Magnetization curves of an Ising model on the bcc lattice, with J₁, J₂, J₃, J₄ and J₆

The infinite bcc lattice consists of the integer points (x, y, z) with all three coordinates even or all odd, with metric R² = x² + y² + z². Each site has a spin σ = ±1, and H = Σ J σᵢσⱼ, counting each pair once, with couplings labelled by symmetry class.

class | R² | example | pairs per site
1 | 3 | (0,0,0) to (1,1,1) | 4
2 | 4 | (0,0,0) to (2,0,0) | 3
3 | 8 | (0,0,0) to (2,2,0) | 6
4 | 11 | (0,0,0) to (3,1,1) | 12
6 | 16 | (0,0,0) to (4,0,0) | 3

Bound the least energy per site E₀ at each magnetization M from 0 to 1, for (J₁, J₂, J₃, J₄, J₆) = (8, 4, 3, 1, −7), (12, −6, 3, 4, −2), (6, −4, 3, 1, −1) and (8, −3, −3, −1, 6).

With spatial averages M = ⟨σ⟩ and C = ⟨σᵢσⱼ⟩, the energy per site is E = 4J₁C₁ + 3J₂C₂ + 6J₃C₃ + 12J₄C₄ + 3J₆C₆. An inequality that holds in every state of a small cluster can be averaged over all the cluster's symmetry images. That makes it a linear constraint on these moments in any configuration, periodic or not. Below, a, b, c, … are the values on a cluster's sites, in order, and brackets give the classes of their pairs. Coexisting domains of two structures attain the chord between their points (M, E). Kanamori's method proves a chord to be E₀ by writing E minus the chord as a sum of nonnegative terms.

For (8, 4, 3, 1, −7), E = 32C₁ + 12C₂ + 18C₃ + 12C₄ − 21C₆. A search of periodic cells suggests these structures, with moments (M, C₁, C₂, C₃, C₄, C₆):
I: σ = −1 only where x ≡ 0 mod 2 (2-site cell, B2 order); (0, −1, 1, 1, −1, 1); E = −35
II: σ = −1 only at (0,0,0), (0,2,0), (0,0,2), with periods (2,2,2), (2,−2,2), (−2,2,2) (8-site cell); (1/4, −1/2, 1/2, 1/2, −1/2, 1); E = −28
III: σ = −1 only at (0,0,0), with periods (0,2,0), (2,0,2), (2,0,−2) (4-site cell); (1/2, 0, 1/3, 1/3, 0, 1); E = −11
IV: σ = −1 only at (0,0,0), with periods (2,2,2), (2,−2,2), (−2,2,2) (8-site cell); (3/4, 1/2, 1/2, 1/2, 1/2, 1); E = 16
V: σ = +1 everywhere; (1, 1, 1, 1, 1, 1); E = 53

On the pair a (0,0,0), b (3,1,1) [in class 4], L₁ = ⟨(1−a)(1−b)⟩ = 1 − 2M + C₄ ≥ 0.
On the triangle a (0,0,0), b (4,0,0), c (1,1,1) [ac in class 1; bc in 4; ab in 6], ⟨(a−b+c)²⟩ = 3 + 2C₁ − 2C₄ − 2C₆ ≥ 1, as the sum is odd, so L₂ = 1 + C₁ − C₄ − C₆ ≥ 0.
On a (2,0,0), b (0,2,0), c (3,1,1), d (1,3,1), e (0,0,2), f (1,1,3) [ac, bd, ef in 1; ab, ae, be, cd, cf, df in 3; ad, af, bc, bf, ce, de in 4], ⟨(a+b+c+d+e+f−1)²⟩ = 7 − 12M + 6C₁ + 12C₃ + 12C₄ ≥ 1, so L₃ = 1 − 2M + C₁ + 2C₃ + 2C₄ ≥ 0.
On a (−1,1,−1), b (1,1,−1), c (0,0,0), d (2,0,0), e (0,2,0), f (2,2,0), g (−1,1,1), k (1,1,1) [ac, ae, bc, bd, be, bf, cg, ck, dk, eg, ek, fk in 1; ab, ag, bk, cd, ce, df, ef, gk in 2; ak, bg, cf, de in 3; ad, af, dg, fg in 4], ⟨(a+b+c+d+e+f+g+k−1)²⟩ = 9 − 16M + 24C₁ + 16C₂ + 8C₃ + 8C₄ ≥ 1, so L₄ = 1 − 2M + 3C₁ + 2C₂ + C₃ + C₄ ≥ 0.
Chord I–II is exact, as E − (28M − 35) = 2L₁ + 8L₂ + 6L₃ + 6L₄ + 13(1 − C₆) ≥ 0.
On the sites of L₄, ⟨(a+b+c+d+e+f+g+k−3)²⟩ = 17 − 48M + 24C₁ + 16C₂ + 8C₃ + 8C₄ ≥ 1, so L₅ = 2 − 6M + 3C₁ + 2C₂ + C₃ + C₄ ≥ 0.
On a (1,−1,−1), b (−1,1,−1), c (0,0,0), d (2,0,0), e (0,2,0), f (−1,−1,1), g (1,1,1), k (0,0,2) [ac, ad, bc, be, cf, cg, dg, eg, fk, gk in 1; cd, ce, ck in 2; ab, af, ag, bf, bg, de, dk, ek, fg in 3; ae, ak, bd, bk, df, ef in 4], ⟨(a+b+c+d+e+f+g+k−3)²⟩ = 17 − 48M + 20C₁ + 6C₂ + 18C₃ + 12C₄ ≥ 1, so L₆ = 8 − 24M + 10C₁ + 3C₂ + 9C₃ + 6C₄ ≥ 0.
Chord II–III is exact, as E − (68M − 45) = 4L₁ + (26/5)L₂ + (18/5)L₅ + (8/5)L₆ + (79/5)(1 − C₆) ≥ 0.
On the sites of L₄, ⟨(a+b+c+d+e+f+g+k−5)²⟩ = 33 − 80M + 24C₁ + 16C₂ + 8C₃ + 8C₄ ≥ 1, so L₇ = 4 − 10M + 3C₁ + 2C₂ + C₃ + C₄ ≥ 0.
On the sites of L₆, ⟨(a+b+c+d+e+f+g+k−5)²⟩ = 33 − 80M + 20C₁ + 6C₂ + 18C₃ + 12C₄ ≥ 1, so L₈ = 16 − 40M + 10C₁ + 3C₂ + 9C₃ + 6C₄ ≥ 0.
Chord III–IV is exact, as E − (108M − 65) = 4L₁ + (26/5)L₂ + (18/5)L₇ + (8/5)L₈ + (79/5)(1 − C₆) ≥ 0.
On (0,0,0), (2,2,0) [in class 3], L₉ = ⟨(1−a)(1−b)⟩ = 1 − 2M + C₃ ≥ 0.
On (0,0,0), (2,0,0) [in class 2], L₁₀ = ⟨(1−a)(1−b)⟩ = 1 − 2M + C₂ ≥ 0.
On (0,0,0), (1,1,1) [in class 1], L₁₁ = ⟨(1−a)(1−b)⟩ = 1 − 2M + C₁ ≥ 0.
Chord IV–V is exact, as E − (148M − 95) = 33L₁ + 21L₂ + 18L₉ + 12L₁₀ + 11L₁₁ ≥ 0.

So in a field, with energy E − hM, M = 0 for 0 < h < 28, M = 1/4 for 28 < h < 68, M = 1/2 for 68 < h < 108, M = 3/4 for 108 < h < 148 and M = 1 for h > 148. A linear program at fixed M also bounds E₀, starting from the range that the one-site moment leaves each term alone (Fréchet's inequalities). The table gives its bound at the M of I, II, III and IV as larger clusters are admitted, and the worst gap there, relative to the 35 by which I beats a random arrangement with the same M, which has E = 0.

M | 0 | 1/4 | 1/2 | 3/4 | gap
each term alone (Fréchet) | −95 | −58 | −21 | 16 | 171%
plus L on ≤ 3 sites | −95 | −58 | −21 | 16 | 171%
plus L on ≤ 6 sites | −59 | −40 | −21 | 16 | 69%
plus L on ≤ 8 sites | −35 | −28 | −11 | 16 | 0

For (12, −6, 3, 4, −2), E = 48C₁ − 18C₂ + 18C₃ + 48C₄ − 6C₆. The candidates are:
I: M = 0, E = −102
VI: σ = −1 only where z ≡ 0 mod 4 (4-site cell); (1/2, 0, 2/3, 1/3, 0, 1); E = −12
V: M = 1, E = 90

On a (1,1,−1), b (0,0,0), c (2,0,0), d (0,2,0), e (1,−1,1), f (−1,1,1), g (1,1,1), k (0,0,2) [ab, ac, ad, be, bf, bg, ce, cg, df, dg, ek, fk, gk in 1; ag, bc, bd, bk, eg, fg in 2; ae, af, cd, ck, dk, ef in 3; ak, cf, de in 4], ⟨(a−b+c+d+e+f−g+k−1)²⟩ = 9 − 8M + 2C₁ − 12C₂ + 12C₃ + 6C₄ ≥ 1, so L₁₂ = 4 − 4M + C₁ − 6C₂ + 6C₃ + 3C₄ ≥ 0.
Chord I–VI is exact, as E − (180M − 102) = 39L₁ + 45L₁₁ + 3L₁₂ + 6(1 − C₆) ≥ 0.
On the tetrahedron a (0,0,0), b (2,0,0), c (0,2,0), d (0,0,2) [ab, ac, ad in 2; bc, bd, cd in 3], ⟨(b+c+d−a−1)²⟩ = 5 − 4M − 6C₂ + 6C₃ ≥ 1, so L₁₃ = 2 − 2M − 3C₂ + 3C₃ ≥ 0.
Chord VI–V is exact, as E − (204M − 114) = 48L₁ + 48L₁₁ + 6L₁₃ + 6(1 − C₆) ≥ 0.
So M = 0 for 0 < h < 180, M = 1/2 for 180 < h < 204 and M = 1 for h > 204.

For (6, −4, 3, 1, −1), E = 24C₁ − 12C₂ + 18C₃ + 12C₄ − 3C₆. The candidates are:
I: M = 0, E = −33
VII: σ = −1 only at (0,0,0), (0,2,0), (0,2,2), with periods (2,0,0), (0,4,0), (0,0,4) (8-site cell); (1/4, −1/2, 2/3, 1/2, −1/2, 1); E = −20
VI: M = 1/2, E = −5
VIII: σ = −1 only at (0,0,0), with periods (2,0,0), (0,4,0), (0,0,4) (8-site cell); (3/4, 1/2, 2/3, 1/2, 1/2, 1); E = 16
V: M = 1, E = 39

Chord I–VII is exact, as E − (52M − 33) = 3L₃ + 19L₁₁ + 2L₁₂ + 3(1 − C₆) ≥ 0.
On a (−1,−1,−1), b (1,1,−1), c (0,0,0), d (2,0,0), e (0,2,0), f (1,−1,1), g (−1,1,1), k (1,1,1), l (0,0,2), m (2,2,2), add these lines, whose means follow the arrows:
  5(c + k) − 13(a + m) − 16(b + d + e + f + g + l) → −112M
  6(bd + be + df + eg + fl + gl) − 2(ac + bc + cf + cg + dk + ek + kl + km) → 20C₁
  −3(bk + cd + ce + cl + fk + gk) → −18C₂
  6(bf + bg + de + dl + el + fg) + 3(ab + af + ag + dm + em + lm) → 54C₃
  6(ad + ae + al + bl + bm + dg + ef + fm + gm) → 54C₄
Over 2¹⁰ states the least sum is −50, so L₁₄ = 25 − 56M + 10C₁ − 9C₂ + 27C₃ + 27C₄ ≥ 0.
Chord VII–VI is exact, as E − (60M − 35) = (3/2)L₂ + (53/3)L₁₁ + (3/2)L₁₂ + (1/3)L₁₄ + (3/2)(1 − C₆) ≥ 0.
On a (1,1,−1), b (0,0,0), c (2,2,0), d (1,−1,1), e (−1,1,1), f (2,0,2), g (0,2,2) [ab, ac, bd, be, df, eg in 1; ad, ae, bc, bf, bg, cf, cg, de, fg in 3; af, ag, cd, ce, dg, ef in 4], ⟨(a+b+c+d+e+f+g−4)²⟩ = 23 − 56M + 12C₁ + 18C₃ + 12C₄ ≥ 1, so L₁₅ = 11 − 28M + 6C₁ + 9C₃ + 6C₄ ≥ 0.
Chord VI–VIII is not proved: E − (84M − 331/7) = (60/7)L₁ + (6/7)L₉ + (144/7)L₁₁ + 4L₁₃ + (4/7)L₁₅ + 3(1 − C₆) ≥ 0 falls 2/7 short, at moments (5/7, 3/7, 13/21, 3/7, 3/7, 1) for which no structure was found.
Chord VIII–V is exact, as E − (92M − 53) = 12L₁ + 6L₉ + 24L₁₁ + 4L₁₃ + 3(1 − C₆) ≥ 0.
So M = 0 for 0 < h < 52, M = 1/4 for 52 < h < 60 and M = 1 for h > 92. This leaves out the structures next to an unproved chord. At M = 0 the linear program's bound, with Fréchet's inequalities always kept, drops from −33 to −35 without L₁₂. No other single L matters there.

For (8, −3, −3, −1, 6), E = 32C₁ − 9C₂ − 18C₃ − 12C₄ + 18C₆. The candidates are:
IX: σ = −1 only at (0,−2,0), (0,0,0), (2,0,0), (2,2,0), (−1,1,1), (−1,3,1), (1,3,1), (0,−2,2), (−2,0,2), (0,0,2), (2,2,2), (1,−1,3), (1,1,3), (3,1,3), (−1,3,3), (1,1,5), with periods (4,4,0), (4,0,4), (0,4,4) (32-site cell); (0, −5/16, 0, 0, 5/16, −1); E = −127/4
X: σ = −1 only where x + y + z ≡ 0, 2 mod 5 (5-site cell); (1/5, −2/5, 1/5, 1/5, 1/5, −3/5); E = −157/5
V: M = 1, E = 11

On (0,0,0), (4,0,0) [in class 6], L₁₆ = ⟨(1−a)(1−b)⟩ = 1 − 2M + C₆ ≥ 0.
On (−2,0,0), (0,0,0), (2,0,0) [ab, bc in 2; ac in 6], (a−b+c)² ≥ 1 gives L₁₇ = 1 − 2C₂ + C₆ ≥ 0.
On (−2,0,0), (2,0,0), (0,2,0) [ac, bc in 3; ab in 6], (a+b−c)² ≥ 1 gives L₁₈ = 1 − 2C₃ + C₆ ≥ 0.
On the sites of L₂, (a+b+c)² ≥ 1 gives L₁₉ = 1 + C₁ + C₄ + C₆ ≥ 0.
On a (1,1,−1), b (−2,0,0), c (0,0,0), d (0,2,0), e (1,1,1) [ac, ad, ce, de in 1; ae, bc, cd in 2; bd in 3; ab, be in 4], ⟨(a−b+c+d+e)²⟩ = 5 + 8C₁ + 2C₂ − 2C₃ − 4C₄ ≥ 1, so L₂₀ = 2 + 4C₁ + C₂ − C₃ − 2C₄ ≥ 0.
Chord IX–X is not proved: E − ((7/4)M − 98/3) = (7/8)L₁₆ + (49/6)L₁₇ + (16/3)L₁₈ + (8/3)L₁₉ + (22/3)L₂₀ + (23/24)(1 + C₆) ≥ 0 falls 11/12 short, at moments (0, −1/3, 0, 0, 1/3, −1) for which no structure was found.
On a (1,1,−1), b (−2,0,0), c (0,0,0), d (−2,2,0), e (0,2,0), f (1,1,1) [ac, ae, cf, ef in 1; af, bc, bd, ce, de in 2; be, cd in 3; ab, ad, bf, df in 4], ⟨(a−b+c−d+e+f−1)²⟩ = 7 − 4M + 8C₁ + 2C₂ − 4C₃ − 8C₄ ≥ 1, so L₂₁ = 3 − 2M + 4C₁ + C₂ − 2C₃ − 4C₄ ≥ 0.
On a (0,−2,0), b (−2,0,0), c (0,0,0), d (2,0,0), e (0,2,0), f (−1,−1,1), g (1,−1,1), k (−1,1,1), l (1,1,1), m (0,0,2), add:
  −(a + b + d + e) − 4(f + g + k + l) − 6(c + m) → −32M
  2(cf + cg + ck + cl + fm + gm + km + lm) + af + ag + bf + bk + dg + dl + ek + el → 24C₁
  2cm − (ac + bc + cd + ce) → −2C₂
  −(am + bm + dm + em) − 2(ab + ad + be + de) → −12C₃
  −(ak + al + bg + bl + df + dk + ef + eg) → −8C₄
  3(ae + bd) → 6C₆
Over 2¹⁰ states the least sum is −24, so L₂₂ = 12 − 16M + 12C₁ − C₂ − 6C₃ − 4C₄ + 3C₆ ≥ 0.
Chord X–V is exact, as E − (53M − 42) = 6L₁₆ + (7/2)L₁₇ + L₁₈ + (1/2)L₂₁ + (5/2)L₂₂ ≥ 0.
So M = 1 for h > 53. This leaves out the structures next to an unproved chord. At M = 1/5 the linear program's bound drops from −157/5 to −527/15 without L₁₇, −33 without L₁₈ and −793/25 without L₂₂. No other single L matters there.

The searches whose results were kept took 0.5 s, with candidate clusters and inequalities already listed.